Choosing moments to bound the energy of a ring of 8 sites in the attractive Hubbard model

The eight sites have one orbital each, and the eight bonds are 1–2–…–8 and 1–8. The Hamiltonian is H = −t Σ hᵢⱼ + U Σ nᵢ↑nᵢ↓, where hᵢⱼ = Σσ (c†ᵢσ cⱼσ + h.c.) hops along a bond. Here t = 1 and U = −2, so energies are in units of t.

E₀ is the lowest energy of this finite lattice model with four electrons. Which of 11 families of constraints raise a lower bound on it most cheaply?

Bounds are rounded outwards (lower ones down, upper ones up). Unless stated otherwise, gaps and percentages come from the printed numbers.

The one-electron levels are ±2, ±1.414 (twice) and 0 (twice), so four free electrons leave an open shell, with two in the two orbitals at −1.414, at a total of −6.83. With the interaction, the best determinant found gives E₀ ≤ −8.02719, and a Lanczos vector of spin 0 over 784 determinants gives E₀ ≤ −8.55014. Their difference, 0.52295, serves as the correlation energy.

A ground state makes the matrix ⟨A†B⟩ positive semidefinite for A, B in any list of operators, and has ⟨A†(Σnᵢ − 4)⟩ = 0, so the least ⟨H⟩ under these conditions is a lower bound. The first list has 1, cᵢσ, nᵢ, nᵢ↑nᵢ↓, cᵢ↑cᵢ↓, the spins Sᵢ and their adjoints. Averaging over spin rotations and the 16 permutations of the sites that preserve H leaves 26 unknown moments, and the bound is −10.82843, which up to rounding is the free value plus U for two pairs. No state has the optimal moments found. They make site 1 empty, single and double with probabilities p₀ = 0.750, p₁ = 0.000 and p₂ = 0.250, for which Cauchy–Schwarz limits √(⟨h₁₂⟩² + ⟨h₁₈⟩²) to √(8p₁)(√p₀ + √p₂) = 0.00, yet they have √(0.854² + 0.854²) = 1.21.

At site 1 the equations of motion are
  [c₁↑, H] = −c₂↑ − c₈↑ − 2n₁↓c₁↑,
  [n₁↓c₁↑, H] = −2n₁↓c₁↑ − (n₁↓c₂↑ − S⁻₁c₂↓ + c†₂↓c₁↑c₁↓) − (n₁↓c₈↑ − S⁻₁c₈↓ + c†₈↓c₁↑c₁↓).
They suggest some of these 11 candidates, each taken together with adjoints, spin-rotated images and i ↔ j:
- Hubbard operators: nᵢ↓cᵢ↑ on the 8 sites
- bond hops: c†ᵢσ cⱼσ′ on the 8 bonds
- bond pairs: cᵢσ cⱼσ′ on the 8 bonds
- spin-dressed electrons: Sᶻᵢcⱼ↑ + S⁻ᵢcⱼ↓ on the 8 bonds
- charge-dressed electrons: nᵢcⱼ↑ on the 8 bonds
- pair-dressed holes: c†ⱼ↓cᵢ↑cᵢ↓ on the 8 bonds
- spin-3/2 operators: S⁺ᵢcⱼ↓ on the 8 bonds
- exchange operators: Sᵢ·Sⱼ on the 8 bonds
- distant spin dressings: Sᶻᵢcₖ↑ + S⁻ᵢcₖ↓ on the 8 pairs i, k two bonds apart
- distant pairs: cᵢσ cₖσ′ on the 8 pairs i, k two bonds apart
- three-site density matrices: ρ ⪰ 0 on the 8 connected triples

Each round tries every candidate left. The table gives the share of the remaining gap that it closes, and in brackets the moments that it adds. Of those that close at least 2% and a third of the round's largest share, the best per added moment is kept. A row ends when its family is kept. We stop after six rounds. Figures for sets whose bounds aren't printed use unrounded values.

candidate | round 1 | round 2 | round 3 | round 4 | round 5 | round 6
Hubbard operators | 80% (8)
bond hops | 74% (25) | 16% (24) | 2% (22) | 0% (21) | 0% (18) | 0% (18)
bond pairs | 0% (12) | 0% (11) | 0% (10) | 0% (9) | 0% (8) | 0% (8)
spin-dressed electrons | 43% (19) | 46% (23) | 17% (33) | 19% (43) | 20% (36)
charge-dressed electrons | 0% (19) | 56% (23)
pair-dressed holes | 0% (18) | 4% (23) | 25% (33)
spin-3/2 operators | 0% (15) | 0% (13) | 0% (12) | 0% (12) | 0% (8) | 0% (8)
exchange operators | 0% (10) | 0% (10) | 0% (10) | 0% (10) | 0% (7) | 0% (7)
distant spin dressings | 14% (19) | 0.2% (23) | 2% (36) | 1% (45) | 4% (41) | 19% (51)
distant pairs | 0% (13) | 0% (12) | 0% (12) | 0% (10) | 0% (10) | 0% (10)
three-site density matrices | 82% (46) | 37% (42) | 12% (35) | 15% (28)

round | added | moments | largest block | seconds for the kept set | E₀ ≥ | gap/correlation energy
1 | Hubbard operators | 34 | 4 | 0.04 | −8.99642 | 85%
2 | charge-dressed electrons | 57 | 8 | 0.06 | −8.74741 | 38%
3 | pair-dressed holes | 90 | 12 | 0.07 | −8.69739 | 28%
4 | three-site density matrices | 118 | 12 | 0.08 | −8.67602 | 24%
5 | spin-dressed electrons | 154 | 16 | 0.1 | −8.65033 | 19%
6 | distant spin dressings | 205 | 20 | 0.3 | −8.63088 | 15%

The charge-dressed electrons work together with the Hubbard operators: they raise the bound by under 0.001 in round 1, but by 0.24901 in round 2. Once the Hubbard operators are in, the gain from three-site density matrices falls from 1.870 to 0.164. Leaving one family out of the final set multiplies its gap by 1.35 (Hubbard operators), 1.42 (charge-dressed electrons), 1.71 (pair-dressed holes), 1.22 (three-site density matrices), 1.50 (spin-dressed electrons) and 1.24 (distant spin dressings).

Here are some uncertified moments of the optima found, beside the symmetry-averaged trial state's. Spin correlations are left out where the energy needn't fix them yet.

moment | round 1 | round 2 | round 6 | trial state
⟨n₁↑n₁↓⟩ | 0.154 | 0.141 | 0.138 | 0.137
⟨h₁₂⟩ | 0.817 | 0.811 | 0.803 | 0.796
⟨S₁·S₂⟩ | – | – | −0.066 | −0.066

The mean occupations per one-electron orbital, each rounded on its own, are:

level | round 1 | round 2 | round 6 | trial state
−2.000 | 1.800 | 1.905 | 1.879 | 1.823
−1.414 | 1.045 | 0.978 | 0.980 | 0.997
0.000 | 0.049 | 0.040 | 0.047 | 0.060
1.414 | 0.006 | 0.020 | 0.023 | 0.023
2.000 | 0.000 | 0.018 | 0.020 | 0.017

With the multipliers checked in interval arithmetic, the families kept give −8.63088 ≤ E₀ ≤ −8.55014. For other values of U, here is the bracket with the first list and Hubbard operators, and the share of it that one more family closes.

U | −8 | 1 | 2 | 4 | 8 | 16
E₀ ≤ | −17.796 | −6.502 | −6.261 | −5.951 | −5.661 | −5.462
E₀ ≥ | −18.236 | −6.755 | −6.706 | −6.650 | −6.603 | −6.573
bond hops | 0% | 12% | 18% | 25% | 30% | 33%
bond pairs | 0% | 0% | 0% | 0% | 0% | 0%
spin-dressed electrons | 42% | 55% | 56% | 56% | 56% | 55%
charge-dressed electrons | 74% | 37% | 35% | 33% | 32% | 31%
pair-dressed holes | 17% | 3% | 2% | 1% | 0.4% | 0.1%
spin-3/2 operators | 0% | 0% | 0% | 0% | 0% | 0%
exchange operators | 0% | 0% | 0% | 0% | 0% | 0%
distant spin dressings | 3% | 15% | 10% | 6% | 3% | 1%
distant pairs | 0% | 0% | 0% | 0% | 0% | 0%
three-site density matrices | 69% | 38% | 42% | 48% | 55% | 61%